Frustrating spins 1/2 and 3/2 on a polyhedron of 7 triangles and 3 pentagons

Sites 1, 3, 4, 5, 7, 9, 10 have spin s = 1/2; sites 2, 6, 8 have spin s = 3/2. H = Σ J Sᵢ·Sⱼ over 18 bonds:
J = 2 on 1–2, 1–6, 2–9, 6–7, 7–8, 8–9
J = 1 on 1–10, 2–3, 4–8, 5–6, 7–10, 9–10
J = x on 2–10, 3–4, 3–5, 4–5, 6–10, 8–10
As x rises from 0, bound the first point x* at which the ground state's total spin changes.

Bounds are rounded outwards (lower ones down, upper ones up), and the intercepts and slopes of the states' lines are rounded up. Percentages come from the printed bounds.

Write H = A + xB. For x ≤ 0, Lieb–Mattis applies to the sublattices {1,3,4,5,7,9} and {2,6,8,10}, of spins 6×1/2 = 3 and 3×3/2 + 1/2 = 5, so S = 2. Let E be the lowest energy with S = 2, and F that of the other 8 sectors. Certified diagonalization (<0.1 s) gives, at x = 0:
S | multiplets | energy ≥ | slope ⟨B⟩ ≤
0 | 104 | −12.515 | −1.598
1 | 270 | −14.408 | −2.092
2 | 334 | −15.728 | 2.586
3 | 294 | −14.273 | 2.754
4 | 198 | −12.522 | 2.872
5 | 102 | −10.509 | 2.930
The 3 sectors left out have energy ≥ −4.253.

Split B into solvable pieces, with S(…) summing spins:
  S₁₀·S(2,6,8) ≥ −(1/2)×(9/2 + 1) = −2.75
  0.5 S(3,4,5)² ≥ 0.5×(1/2)×(3/2) = 0.375
Subtract the squares' s(s+1) terms, 1.5×0.75 = 1.125. So B ≥ −2.75 + 0.375 − 1.125 = −3.5. By Weyl, F ≥ −14.408 − 3.5x while E's state at x = 0 gives E ≤ −15.727 + 2.586x, so x* ≥ 1.319/6.086 ≥ 0.216.

E and F are concave, so they lie above their chords and below their states' lines ⟨A⟩ + x⟨B⟩. The spin holds while one of E's lines is under F's chords, and has changed once one of F's lines is under E's chords. A coarse scan first finds the spin changed at x = 0.5, so start there.
x = 0.5: E ≥ −14.627 with line −15.143 + 1.035x, and F ≥ −15.464 (S = 1) with line −14.397 − 2.13x.
  −15.727 + 2.586x minus F's chord is −1.319 at 0 and 1.03 at 0.5, so x* ≥ 0.5×1.319/2.349 ≥ 0.280.
  −14.397 − 2.13x minus E's chord is 1.331 at 0 and −0.835 at 0.5, so x* ≤ 0.5×1.331/2.166 ≤ 0.308.
x = 0.3: E ≥ −14.9899 with line −15.6661 + 2.2545x, and F ≥ −15.0386 (S = 1) with line −14.4041 − 2.1147x.
  −15.6661 + 2.2545x minus F's chord is −1.2581 at 0 and 0.04885 at 0.3, so x* ≥ 0.3×1.2581/1.30695 ≥ 0.2887.
  −14.4041 − 2.1147x minus E's chord is 1.3239 at 0 and −0.04861 at 0.3, so x* ≤ 0.3×1.3239/1.37251 ≤ 0.2894.

So 0.2887 ≤ x* ≤ 0.2894. The width is 0.24% of the lower end, and Weyl's bound reached 75% of that end. To first order in x, S = 1 would cross at (−14.408 + 15.728)/(2.586 + 2.092) ≈ 0.282. Classical spins start to cant near 0.308. Further diagonalization finds a ground state with S = 1 at x = 0.29, 0.5, 1 and 1.5; S = 2 at x = 2, 3, 5 and 10.